Is there a gap in a chain that penalizes one entangled pair state?

Each site of an infinite chain has the states |0⟩, |1⟩, |2⟩, and H = Σhᵢ, where hᵢ acts on 2 consecutive sites as P₁, the projector on
P₁: |02⟩ + |11⟩ − 2|20⟩
Bound Δ, the infimum of the positive spectrum over all finite defects and domain walls between zero-energy states.

All bounds are rounded outwards (lower ones down, upper ones up). The percentage after “at least” comes from the printed bounds, and is rounded down.

The moves conserve the count N(1) + 2N(2). Up to period 3, the repeating patterns on which no term acts are 0, 2, 01, 12, 001 and 122.

Upper bounds. H maps a finite defect in such patterns only to other shapes and positions of it, and any positive level among these is at least Δ (z is the Bloch phase per step, tried at ±1). A search of hundreds of defects for low levels gave these examples:
- …0101 1 1010…, …1010 2 0101…, …1010 02 1010… and …0101 20 0101… form a closed class, which travels in steps of 2. On it 6H = [[2,−2+z⁻¹,1,−2], [−2+z,5,−2,−2z], [1,−2,1,0], [−2,−2z⁻¹,0,4]]. At z = −1 there are 2 zero modes, and the next level is 1/2.
- …000 2 000… and …000 11 000… form a closed class, which travels in steps of 1. On it 6H = [[5−2z−2z⁻¹,1−2z⁻¹], [1−2z,1]]. At z = 1 there is 1 zero mode, and the next level is 1/3.

On 3 sites, h₁+h₂ splits the strings on which it acts into connected classes:
002 011 020 110 200 (and 1 more with this spectrum): [[1,1,−2,0,0], [1,1,−2,0,0], [−2,−2,5,1,−2], [0,0,1,1,−2], [0,0,−2,−2,4]]/6, eigenvalues 0 (×3), 2/3, 4/3
021 102 111 120 201: [[1,0,1,0,−2], [0,1,1,−2,0], [1,1,2,−2,−2], [0,−2,−2,4,0], [−2,0,−2,0,4]]/6, eigenvalues 0 (×3), 5/6, 7/6

Lower bounds. Let εₘ be the least nonzero level of m consecutive terms with open ends. Terms more than 1 apart commute, so their products are ≥ 0, and ‖h‖ ≤ 1. Squaring the block and adding its translates, as Knabe did, then gives Δ ≥ (mεₘ − 1)/(m − 1). A semidefinite program also finds a γ for which H² − γH splits into positive m-term pieces and positive distant products, so Δ ≥ γ.
m | largest matrix | εₘ ≥ | in the class of | Knabe | unknowns in the program | γ | seconds
2 | 5 | 2/3 | 002 | 1/3 | 1 | 1/3 | 0.01
3 | 15 | 0.5285 | 0002 | 0.292 | – | not run | <0.01
4 | 29 | 0.4606 | 00002 | 0.2808 | – | not run | 0.01
5 | 87 | 0.4226 | 000002 | 0.278 | – | not run | 0.05
6 | 181 | 0.3993 | 0000002 | 0.279 | – | not run | 0.1

A short certificate, checked exactly, is M = {h₁,h₂} + (1/3)h₁ + (1/3)h₂ ≥ 0, with h² = h. The anticommutators have total weight 1 at distance 1, as in H², and farther terms commute and have products ≥ 0. So the translates of M add up to at most H² − (1/3)H, and Δ ≥ 1/3. On each class of connected states on which a term acts, M is
002 011 020 110 200 (and 1 more with this spectrum): [[1,1,−3,−1,2], [1,1,−3,−1,2], [−3,−3,9,3,−6], [−1,−1,3,1,−2], [2,2,−6,−2,4]]/18, eigenvalues 0 (×4), 8/9
021 102 111 120 201: [[2,1,3,−2,−4], [1,2,3,−4,−2], [3,3,6,−6,−6], [−2,−4,−6,8,4], [−4,−2,−6,4,8]]/36, eigenvalues 0 (×3), 5/36, 7/12

The certificate meets the last defect's level, so Δ = 1/3 exactly. The level ε₆ exceeds Δ by at least 19%.